Ground-state bootstrap of a Fermi–Pasta–Ulam–Tsingou chain with fixed ends

On the whole of ℝ², with ħ = 1, H = p_x² + 0.5p_y² + V and
  V = −0.5[x² + (y − x)² + y²] + 0.5[x⁴ + (y − x)⁴ + y⁴] − 0.5x².
Bound the ground energy E₀ on both sides.

Bounds, including derived ones, are rounded outwards (lower ones down, upper ones up). Widths and growth factors come from the printed numbers, and keep two significant digits.

Expanded, V = x⁴ − 2x³y + 3x²y² − 2xy³ + y⁴ − 1.5x² + xy − y². The ground state is invariant under (x, y) → (−x, −y). The partial derivatives of V are
  V_x = 4x³ − 6x²y + 6xy² − 2y³ − 3x + y
  V_y = −2x³ + 6x²y − 6xy² + 4y³ + x − 2y
Stationarity, ⟨[H, O]⟩ = 0, gives
  O = xp_x: ⟨p_x²⟩ = 2⟨x⁴⟩ − 3⟨x³y⟩ + 3⟨x²y²⟩ − ⟨xy³⟩ − 1.5⟨x²⟩ + 0.5⟨xy⟩
  O = yp_y: ⟨p_y²⟩ = −2⟨x³y⟩ + 6⟨x²y²⟩ − 6⟨xy³⟩ + 4⟨y⁴⟩ + ⟨xy⟩ − 2⟨y²⟩
  O = 0.5xp_y − yp_x: −⟨x⁴⟩ − ⟨x³y⟩ + 3⟨x²y²⟩ − 4⟨xy³⟩ + 2⟨y⁴⟩ + 0.5⟨x²⟩ + 2⟨xy⟩ − ⟨y²⟩ = 0
So E₀ = ⟨ε⟩, with ε = 3x⁴ − 6x³y + 9x²y² − 6xy³ + 3y⁴ − 3x² + 2xy − 2y².

Every state has ⟨O†O⟩ ≥ 0, and the ground state also has ⟨O†[H, O]⟩ ≥ 0, as O cannot lower its energy. For O = ∂_x + W, with a polynomial W, these are ⟨P⟩ ≥ 0 and ⟨N⟩ ≥ 0, where
  P = 0.5xV_x + W² − W_x, N = ½V_xx − 2WV_x + W_x² + 0.5W_y², and likewise in the other variables, with their own ⟨p²⟩ from above as the first term of P.

From below:
  O = ∂_x + 0.7x − 0.4y: P₁ = 2x⁴ − 3x³y + 3x²y² − xy³ − 1.01x² − 0.06xy + 0.16y² − 0.7
  O = ∂_y − 0.4x + 1.4y: P₂ = −2x³y + 6x²y² − 6xy³ + 4y⁴ + 0.16x² − 0.12xy − 0.04y² − 1.4
  ε − P₁ − 0.5P₂ = x⁴ − 2x³y + 3x²y² − 2xy³ + y⁴ − 2.07x² + 2.12xy − 2.14y² + 1.4
This equals 0.23 + vᵀGv, where the positive pivots of G's Gaussian elimination show that it is a sum of squares:
  v = (y², xy, x², 1), G = [1, −1, 0.97, −1.07; −1, 1.06, −1, 1.06; 0.97, −1, 1, −1.035; −1.07, 1.06, −1.035, 1.17], pivots ≈ 1.0, 0.060, 0.044, 0.023
Hence E₀ ≥ 0.23.

From above:
  O = ∂_x + 1.62x − 0.524y: N₃ = −12.96x⁴ + 23.632x³y − 25.728x²y² + 12.768xy³ − 2.096y⁴ + 15.72x² − 12.384xy + 4.048y² + 1.261688
  O = ∂_y − 0.524x + 3y: N₄ = −2.096x⁴ + 18.288x³y − 42.288x²y² + 40.192xy³ − 24y⁴ + 4.048x² − 14.096xy + 18y² + 3.774576
  −ε − 0.33N₃ − 0.17N₄ = 1.63312x⁴ − 4.90752x³y + 6.6792x²y² − 5.04608xy³ + 1.77168y⁴ − 2.87576x² + 4.48304xy − 2.39584y² − 1.05803496
This equals −2.5 + vᵀGv:
  v = (y², xy, x², 1), G = [1.77168, −2.52304, 1.2, −1.19792; −2.52304, 4.2792, −2.45376, 2.24152; 1.2, −2.45376, 1.63312, −1.43788; −1.19792, 2.24152, −1.43788, 1.44196504], pivots ≈ 1.8, 0.69, 0.012, 0.041
Hence E₀ ≤ 2.5.

Give weight 1 to x and y and weight 2 to each momentum. Both conditions, for all O up to a total weight, and stationarity, for products of two such O, form a semidefinite program in the moments. Its least and greatest ⟨H⟩ bound E₀, and its duals are checked exactly. The width between the bounds is relative to the zero-point energy, E₀ − min V ≈ 1.66.

constraints | free moments | lower | upper | width | seconds
⟨V⟩ with position moments only | 8 | −0.6945 | none | — | 0.02
weight 2, without ⟨O†[H, O]⟩ ≥ 0 | 7 | 0.31 | none | — | 0.02
weight 2 (8 operators) | 7 | 0.31 | 1.63 | 0.80 | 0.04
weight 3 (16 operators) | 15 | 0.953 | 1.08 | 0.077 | 0.07
weight 4 (30 operators) | 24 | 0.965040 | 0.9673 | 0.0014 | 0.2
weight 5 (50 operators) | 39 | 0.96509873 | 0.9651048 | 3.7×10⁻⁶ | 0.7
weight 6 (80 operators) | 55 | 0.96509906 | 0.96509911 | 3.0×10⁻⁸ | 2

Trial states give E₀ ≤ 1.20 (Hartree product) and E₀ ≤ 0.96509907 (44 oscillator states a variable). The bootstrap's upper bound passes the first at weight 3.

With constraints left out at weight 4, each bound's distance from the opposite end of the best interval, [0.96509906, 0.96509907], grows by the factor in brackets:

restriction | lower | upper
momenta appear in no product | 0.939 (×440) | 1.58 (×280)
no product of two momenta | 0.96438 (×12) | 0.9679 (×1.3)
no O above weight 2 mixes variables | 0.929 (×610) | 1.11 (×66)
⟨O†O⟩ only without momenta | 0.55 (×7000) | 1.054 (×40)
no O of weight 4 acts on y | 0.9604 (×80) | 1.062 (×44)

The same constraints bound other means. The further columns are uncertified.

mean of | certified at weight 4 | a loose optimum at weight 2, without ⟨O†[H, O]⟩ ≥ 0 | Hartree product state
x² | [0.5493, 0.5513] | 0.84 | 0.42
y² | [0.3814, 0.3832] | 0.44 | 0.27
xy | [0.1821, 0.1836] | 0.24 | 0 within 10⁻⁴
x⁴ | [0.7729, 0.7752] | 0.92 | 0.46
p_x² | [0.5799, 0.5811] | 0.35 | 0.62

The covariance of x and y is in [0.1821, 0.1836], so they are correlated. O = 0.54x + y − 0.02x³ − 0.03x²y − 0.08xy² has zero mean, ⟨O[H, O]⟩ ≤ 0.6822 and ⟨O²⟩ ≥ 0.6454, so E₁ − E₀ ≤ 1.058 (diagonalization gives 1.047). The variance of x is at least 0.549, so the dipole sum rule makes its polarizability at least 2 × 0.549² ≥ 0.602.